Testing the largest local energy for a sech-type well on the line

(a) A particle on the line has H = −d²/dx² + V with V = −20 sech²x + sech⁴x (ħ²/2m = 1). E₀ is its lowest energy. The ground state has no node, so work among even states. Put y = sech²x ∈ (0, 1], so that y′ = −2y tanh x, tanh²x = 1 − y and V = y² − 20y. Let φ > 0 have −φ′/φ = W, where W = (4 + 4y) tanh x. Prove or refute the claim E₀ ≤ sup Hφ/φ.
(b) As in (a), with V = −20 sech²x + 6 sech⁴x (which becomes 6y² − 20y) and W = (4 − 2y) tanh x.
(c) As in (a), with V = −20 sech²x + 16 sech⁴x (which becomes 16y² − 20y) and W = (3 − 4y) tanh x.

Bounds are rounded outwards (lower ones down, upper ones up). Gaps and percentages come from the rounded numbers as printed.

(a) The local energy is U = Hφ/φ = V + W′ − W². Here
  W′ = 12y² − 4y and W² = 16 + 16y − 16y² − 16y³
  U = −16 − 40y + 29y² + 16y³
  −11 − U = 5 + 40y − 29y² − 16y³ = (1 − y)(5 + 45y + 16y²) ≥ 0
so sup U ≤ −11. As W → 4 as x → ∞, φ is normalizable and its energy is an average of U, and the claim is true.

The other half of Barta's inequality, E₀ ≥ inf U, holds for any other W too, and needs no decay. With W = a tanh x, U = −a² + (a² + a − 20)y + y², and inf U is largest near a = 3.80. For W = (19/5) tanh x,
  W′ = 19y/5 and W² = 361/25 − 361y/25
  U = −361/25 − 44y/25 + y²
  U + 9509/625 = 484/625 − 44y/25 + y² = (y − 22/25)² ≥ 0
so E₀ ≥ −9509/625 = −15.2144.

Upper bound. The state ψ = (sech x)^a has ⟨yⁿ⁺¹⟩/⟨yⁿ⟩ = 2(a + n)/(2a + 2n + 1), and kinetic energy a²/(2a + 1). So ⟨H⟩ = a²/(2a + 1) − 40a/(2a + 1) + 4a(a + 1)/((2a + 1)(2a + 3)), which has a minimum near a = 3.83, and a = 4 gives E₀ ≤ 16/9 − 160/9 + 80/99 = −1504/99 < −15.1919.

So −15.2144 ≤ E₀ ≤ −15.1919, a gap of 0.59% of the zero-point energy (3.80). Numerically (uncertified) E₀ ≈ −15.19514. On the same scale the lower bound misses it by 0.51%, and the upper bounds −11.0000 and −15.1919 by 110% and 0.085%.

(b) Here
  W′ = 8y − 6y² and W² = 16 − 32y + 20y² − 4y³
  U = −16 + 20y − 20y² + 4y³
  −31/3 − U = 17/3 − 20y + 20y² − 4y³ = (y − 3/5)²(28/5 − 4y) + (48/5)(y − 37/60)² ≥ 0
so sup U ≤ −31/3 < −10.3333. As W → 4 as x → ∞, φ is normalizable and its energy is an average of U, and the claim is true.

With W = a tanh x, U = −a² + (a² + a − 20)y + 6y², and inf U is largest near a = 2.68. For W = (8/3) tanh x,
  W′ = 8y/3 and W² = 64/9 − 64y/9
  U = −64/9 − 92y/9 + 6y²
  U + 172/15 = 196/45 − 92y/9 + 6y² = 6(y − 23/27)² + 2/1215 ≥ 0
so E₀ ≥ −172/15 > −11.4667.

Upper bound. The state ψ = (sech x)^a has ⟨yⁿ⁺¹⟩/⟨yⁿ⟩ = 2(a + n)/(2a + 2n + 1), and kinetic energy a²/(2a + 1). So ⟨H⟩ = a²/(2a + 1) − 40a/(2a + 1) + 24a(a + 1)/((2a + 1)(2a + 3)), which has a minimum near a = 2.94, and a = 3 gives E₀ ≤ 9/7 − 120/7 + 32/7 = −79/7 < −11.2857.

So −11.4667 ≤ E₀ ≤ −11.2857, a gap of 6.7% of the zero-point energy (2.71). Numerically (uncertified) E₀ ≈ −11.28882. On the same scale the lower bound misses it by 6.6%, and the upper bounds −10.3333 and −11.2857 by 35% and 0.12%.

(c) Here
  W′ = 11y − 12y² and W² = 9 − 33y + 40y² − 16y³
  U = −9 + 24y − 36y² + 16y³
  −4 − U = 5 − 24y + 36y² − 16y³ = (y − 1/2)²(20 − 16y) ≥ 0
so sup U ≤ −4. As W → 3 as x → ∞, φ is normalizable and its energy is an average of U, and the claim is true.

With W = (a + by²) tanh x, U = −a² + (a² + a − 20)y + (−2ab − 4b + 16)y² + (2ab + 5b)y³ − b²y⁴ + b²y⁵, and inf U is largest near a = 1.39 and b = −2.22. For W = (13/10 − 21y²/10) tanh x,
  W′ = 13y/10 + 42y²/5 − 21y³/2 and W² = 169/100 − 169y/100 − 273y²/50 + 273y³/50 + 441y⁴/100 − 441y⁵/100
  U = −169/100 − 1701y/100 + 1493y²/50 − 399y³/25 − 441y⁴/100 + 441y⁵/100
  U + 39/8 = (y − 1/2)²[(1 − y)[(1 − y)(441/50 + 441y/100) + 1533/400] + 33/400] + (1/16)(y − 3/40)² + 23/25600 ≥ 0
so E₀ ≥ −39/8 = −4.875.

Upper bound. Take ψ = (1 − 2y/3)χ with χ = sech²x, so that ψ′/χ = (8y/3 − 2) tanh x. Averaging over the normalized χ², ⟨yⁿ⁺¹⟩/⟨yⁿ⟩ = 2(n + 2)/(2n + 5), so ⟨y⟩ = 4/5, ⟨y²⟩ = 24/35, ⟨y³⟩ = 64/105 and ⟨y⁴⟩ = 128/231. Then
  norm = ⟨1 − 4y/3 + 4y²/9⟩ = 1 − 16/15 + 32/105 = 5/21
  kinetic = ⟨4 − 44y/3 + 160y²/9 − 64y³/9⟩ = 4 − 176/15 + 256/21 − 4096/945 = 116/945
  potential = ⟨−20y + 128y²/3 − 272y³/9 + 64y⁴/9⟩ = −16 + 1024/35 − 17408/945 + 8192/2079 = −848/693
and E₀ ≤ (116/945 − 848/693)/(5/21) = −11444/2475 < −4.623.

So −4.875 ≤ E₀ ≤ −4.623, a gap of 16% of the zero-point energy (1.61). Numerically (uncertified) E₀ ≈ −4.6398. On the same scale the lower bound misses it by 15%, and the upper bounds −4.000 and −4.623 by 40% and 1.0%.